Rotating before bounding: the transverse-field Ising model on a square

Each site has a spin ½ with Pauli matrices X, Y, Z, and a string is a product of these. Enclose the lowest eigenvalue E₀ of
  (a) H = −Z₁Z₂ + Z₁Z₄ + Z₂Z₃ − Z₃Z₄ − X₁ − X₂ − X₃ − X₄
  (b) H = −2Z₁Z₂ − 2Z₁Z₄ − Z₂Z₃ − Z₃Z₄ − X₁ − X₂ − 4X₃ − X₄

Bounds, including intermediate ones, are rounded outwards (lower ones down, upper ones up). Percentages come from the rounded numbers as printed.

(a) A sum Σ aP of mutually anticommuting strings squares to Σ a², so it is at least −√(Σ a²). Splitting the terms into such groups,
  −X₁ − Z₁Z₂ ≥ −√(1 + 1) = −√2
  −X₂ + Z₂Z₃ ≥ −√(1 + 1) = −√2
  −X₃ − Z₃Z₄ ≥ −√(1 + 1) = −√2
  −X₄ + Z₁Z₄ ≥ −√(1 + 1) = −√2
and E₀ ≥ −4√2 ≥ −5.6569.

A unitary U = exp(iθG/2) keeps the spectrum but changes this bound, so G and θ can be chosen to improve it. A string P that anticommutes with G becomes U†PU = cP + i·sPG, where c = cos θ and s = sin θ. G = Y₁Z₂ with c = 0.6, s = −0.8 sends
  −Z₁Z₂ → −0.6Z₁Z₂ + 0.8X₁, Z₁Z₄ → 0.6Z₁Z₄ − 0.8X₁Z₂Z₄, −X₁ → −0.6X₁ − 0.8Z₁Z₂, −X₂ → −0.6X₂ + 0.8Y₁Y₂
and gives H′ = −1.4Z₁Z₂ + 0.2X₁ + 0.6Z₁Z₄ − 0.8X₁Z₂Z₄ + Z₂Z₃ − Z₃Z₄ − 0.6X₂ + 0.8Y₁Y₂ − X₃ − X₄.
G = Y₃Z₄ with c = 0.6, s = −0.8 sends
  Z₂Z₃ → 0.6Z₂Z₃ − 0.8Z₂X₃Z₄, −Z₃Z₄ → −0.6Z₃Z₄ + 0.8X₃, −X₃ → −0.6X₃ − 0.8Z₃Z₄, −X₄ → −0.6X₄ + 0.8Y₃Y₄
and gives H″ = −1.4Z₁Z₂ + 0.2X₁ + 0.6Z₁Z₄ − 0.8X₁Z₂Z₄ + 0.6Z₂Z₃ − 0.8Z₂X₃Z₄ − 1.4Z₃Z₄ + 0.2X₃ − 0.6X₂ + 0.8Y₁Y₂ − 0.6X₄ + 0.8Y₃Y₄.

Grouping again,
  0.2X₁ + 0.8Y₁Y₂ + 0.6Z₁Z₄ ≥ −1.02
  −0.6X₂ − 1.4Z₁Z₂ − 0.8X₁Z₂Z₄ ≥ −1.721
  0.2X₃ + 0.6Z₂Z₃ + 0.8Y₃Y₄ ≥ −1.02
  −0.6X₄ − 0.8Z₂X₃Z₄ − 1.4Z₃Z₄ ≥ −1.721
so E₀ ≥ −5.482.

For an upper bound, use the original H and start from the state with X₁ = X₂ = X₃ = X₄ = 1. Apply U in turn for
  G = Z₃Y₄, c₁ = 15/17, s₁ = 8/17
  G = Y₁Z₄, c₂ = 15/17, s₂ = −8/17
  G = Y₂Z₃, c₃ = 4/5, s₃ = −3/5
  G = Y₁Z₂, c₄ = 12/13, s₄ = 5/13
Only products of the fixed strings have nonzero means in the starting state, so ⟨Z₁Z₂⟩ = s₁s₂s₃c₄ + c₂s₄ = 8679/18785, ⟨Z₁Z₄⟩ = s₂c₄ + s₁c₂s₃s₄ = −1992/3757, ⟨Z₂Z₃⟩ = s₃ = −3/5, ⟨Z₃Z₄⟩ = s₁ = 8/17, ⟨X₁⟩ = c₂c₄ − s₁s₂s₃s₄ = 2868/3757, ⟨X₂⟩ = c₃c₄ = 48/65, ⟨X₃⟩ = c₁c₃ = 12/17, ⟨X₄⟩ = c₁c₂ = 225/289. This gives ⟨H⟩ = −8679/18785 − 1992/3757 − 3/5 − 8/17 − 2868/3757 − 48/65 − 12/17 − 225/289 ≤ −5.0490.

Hence −5.482 ≤ E₀ ≤ −5.0490, a gap of 8.6% of the trial energy's depth below the spectrum's mean (at 0). Numerically (uncertified) E₀ ≈ −5.2263, so the lower bound has 59% of the slack.

(b) Grouping the terms,
  −X₁ − 2Z₁Z₂ ≥ −√(1 + 4) = −√5
  −X₂ − Z₂Z₃ ≥ −√(1 + 1) = −√2
  −4X₃ − Z₃Z₄ ≥ −√(16 + 1) = −√17
  −X₄ − 2Z₁Z₄ ≥ −√(1 + 4) = −√5
and E₀ ≥ −√2 − 2√5 − √17 ≥ −10.0095.

G = Z₂Y₃ with c = 0.96, s = 0.28 sends
  −Z₂Z₃ → −0.96Z₂Z₃ − 0.28X₃, −Z₃Z₄ → −0.96Z₃Z₄ − 0.28Z₂X₃Z₄, −X₂ → −0.96X₂ − 0.28Y₂Y₃, −4X₃ → −3.84X₃ + 1.12Z₂Z₃
and gives H′ = −2Z₁Z₂ − 2Z₁Z₄ + 0.16Z₂Z₃ − 4.12X₃ − 0.96Z₃Z₄ − 0.28Z₂X₃Z₄ − X₁ − 0.96X₂ − 0.28Y₂Y₃ − X₄.
G = Z₁Y₂ with c = 0.96, s = −0.28 sends
  −2Z₁Z₂ → −1.92Z₁Z₂ + 0.56X₂, 0.16Z₂Z₃ → 0.1536Z₂Z₃ − 0.0448Z₁X₂Z₃, −0.28Z₂X₃Z₄ → −0.2688Z₂X₃Z₄ + 0.0784Z₁X₂X₃Z₄, −X₁ → −0.96X₁ + 0.28Y₁Y₂, −0.96X₂ → −0.9216X₂ − 0.2688Z₁Z₂
and gives H″ = −2.1888Z₁Z₂ − 0.3616X₂ − 2Z₁Z₄ + 0.1536Z₂Z₃ − 0.0448Z₁X₂Z₃ − 4.12X₃ − 0.96Z₃Z₄ − 0.2688Z₂X₃Z₄ + 0.0784Z₁X₂X₃Z₄ − 0.96X₁ + 0.28Y₁Y₂ − 0.28Y₂Y₃ − X₄.

Grouping again,
  −0.96X₁ − 2.1888Z₁Z₂ − 0.0448Z₁X₂Z₃ + 0.0784Z₁X₂X₃Z₄ ≥ −2.392
  −0.3616X₂ + 0.28Y₁Y₂ + 0.1536Z₂Z₃ − 0.2688Z₂X₃Z₄ ≥ −0.553
  −4.12X₃ − 0.28Y₂Y₃ − 0.96Z₃Z₄ ≥ −4.24
  −X₄ − 2Z₁Z₄ ≥ −2.237
so E₀ ≥ −9.422.

For an upper bound, use the original H and take these blocks side by side (unnormalized, with Z = 1 on ↑):
  7|↑⟩ + |↓⟩ on site 1, with ⟨X₁⟩ = 7/25, ⟨Z₁⟩ = 24/25
  5|↑⟩ + |↓⟩ on site 2, with ⟨X₂⟩ = 5/13, ⟨Z₂⟩ = 12/13
  3|↑⟩ + 2|↓⟩ on site 3, with ⟨X₃⟩ = 12/13, ⟨Z₃⟩ = 5/13
  5|↑⟩ + |↓⟩ on site 4, with ⟨X₄⟩ = 5/13, ⟨Z₄⟩ = 12/13
A term's mean is the product of its parts' means in the blocks. This gives ⟨H⟩ = −2·(24/25)·(12/13) − 2·(24/25)·(12/13) − (12/13)·(5/13) − (5/13)·(12/13) − 7/25 − 5/13 − 4·(12/13) − 5/13 ≤ −8.9962.

Hence −9.422 ≤ E₀ ≤ −8.9962, a gap of 4.7% of the trial energy's depth below the spectrum's mean (at 0). Numerically E₀ ≈ −9.1874, so the lower bound has 55% of the slack.